An exciton in a polarizable monolayer in a magnetic field

The Rytova–Keldysh attraction with screening length r₀ = 25 is v = ∫₀^∞ e^(−t) dt/√(r² + 625t²). In excitonic units the relative motion in the continuum plane has H = −½∇² + V, with V = −v + 0.0002r² for equal masses and zero pseudomomentum in a field B = 0.04. Enclose E, the lowest level with angular momentum m = 1.

Bounds are rounded outwards (lower ones down, upper ones up), and coefficients so as to lower each tangent and raise the parabola. Gaps and percentages come from the printed numbers.

On radial functions, with measure r dr, H = −½(d²/dr² + (1/r)d/dr) + 0.5/r² + V. Near 0, v ≈ 0.04 ln(28.07/r) + 0.0016r, and far out v ≈ 1/r − 625/r³. Since V ≥ −1/r, the Coulomb level with no nodes, n = 3/2, gives E ≥ −1²/(2·1.5²) = −2/9. V is convex in 1/r, so it lies above its tangent at r = 6.7, −0.007 − 0.3366/r. Hence E ≥ −0.007 − 0.3366²/(2·1.5²) ≥ −0.03218. V is concave in r², so it lies below the parabola −0.0753 + 0.0004306r² that touches at r = 8.2. Its frequency is ω = √0.0008612, so E ≤ −0.0753 + 2ω ≤ −0.0166.

The positive function ψ = r (r + 43)^(51.6) exp(−1.255r) has
  Hψ/ψ = V − 0.7875125 + 0.0825/r + 66.558/(r + 43) − 1305.48/(r + 43)².
Interval arithmetic shows that this exceeds −0.0224 everywhere, so by Barta's theorem E does too.
Some values, each from the unrounded v:
r | r·v | V | tangent | parabola | Hψ/ψ
0.2 | 0.0396 | −0.198 | −1.69 | −0.0753 | 0.268
0.8 | 0.115 | −0.143 | −0.428 | −0.0750 | 0.0113
2 | 0.217 | −0.108 | −0.175 | −0.0736 | −0.0197
4 | 0.334 | −0.0804 | −0.0912 | −0.0684 | −0.0221
6 | 0.419 | −0.0626 | −0.0631 | −0.0598 | −0.0218
8 | 0.485 | −0.0478 | −0.0491 | −0.0477 | −0.0218
10 | 0.538 | −0.0338 | −0.0407 | −0.0322 | −0.0220
20 | 0.705 | 0.0448 | −0.0238 | 0.0969 | −0.0111
40 | 0.846 | 0.299 | −0.0154 | 0.614 | 0.126

Temple's E ≥ ⟨H⟩ − variance/(ρ − ⟨H⟩) needs a floor ρ under all but one level of m = 1. The tangent at r = 9.5, with n = 5/2, gives 0.0288 − 0.6278²/(2·2.5²) ≥ −0.00274. Counting nodes in a staircase below V gives ρ = 0.0258. The trial φ = r (1 + 0.33r)exp(−0.33r) has Hφ = r (0.2178 − 0.0179685r)exp(−0.33r) + Vφ, so ⟨H⟩ ≈ 0.02723 − 0.06387 + 0.01607 = −0.02057, the first term being kinetic, with variance 1.01e-4. Subtracting 1.01e-4/0.0464 gives E ≥ −0.0228.

Lehmann's and Ritz's bounds from r (1 + αr)exp(−αr), with a geometric sequence of α chosen afresh in each row. The moments (uncertified) are Ritz's, and the variance is that of the mixture with the highest Temple bound. Gaps are relative to the last ⟨v⟩.
functions | first α | ratio | ⟨r⟩ | ⟨v⟩ | variance | lower | upper | gap/⟨v⟩ | seconds, given the α
1 | 0.33 | – | 8.18 | 0.0639 | 1.0e-4 | −0.0228 | −0.0205 | 0.035 | 0.006
2 | 0.39 | 1.3 | 7.84 | 0.0647 | 2.9e-5 | −0.02203 | −0.02144 | 0.0091 | 0.007
3 | 0.46 | 1.2 | 7.72 | 0.0650 | 1.0e-5 | −0.02180 | −0.02163 | 0.0026 | 0.02
5 | 0.5 | 1.2 | 7.72 | 0.0649 | 1.4e-6 | −0.021701 | −0.021672 | 4.5e-4 | 0.02
8 | 0.3 | 1.2 | 7.71 | 0.0649 | 1.9e-7 | −0.0216839 | −0.0216827 | 1.8e-5 | 0.02
12 | 0.2 | 1.2 | 7.71 | 0.0649 | 5.8e-9 | −0.021683064 | −0.021682964 | 1.5e-6 | 0.04
17 | 0.1 | 1.2 | 7.71 | 0.0649 | 1.7e-10 | −0.0216829782 | −0.0216829746 | 5.5e-8 | 0.05

So −0.0216829782 ≤ E ≤ −0.0216829746. Half of the variance comes from r < 16 with one function, and from r < 23 with 17. Relative to ⟨v⟩, the earlier lower bounds fall short of the best upper one by 309% (Coulomb), 16% (tangent) and 1.1% (Barta).

Varying B:
B | tangent | parabola | lower | upper
0.014 | −0.04146 | −0.0313 | −0.036665 | −0.036663
0.028 | −0.03716 | −0.0243 | −0.029440 | −0.029437
0.04 | −0.03218 | −0.0166 | −0.021683 | −0.021682
0.056 | −0.02448 | −0.0049 | −0.010098 | −0.010097
0.112 | 0.0074 | 0.041 | 0.035763 | 0.035765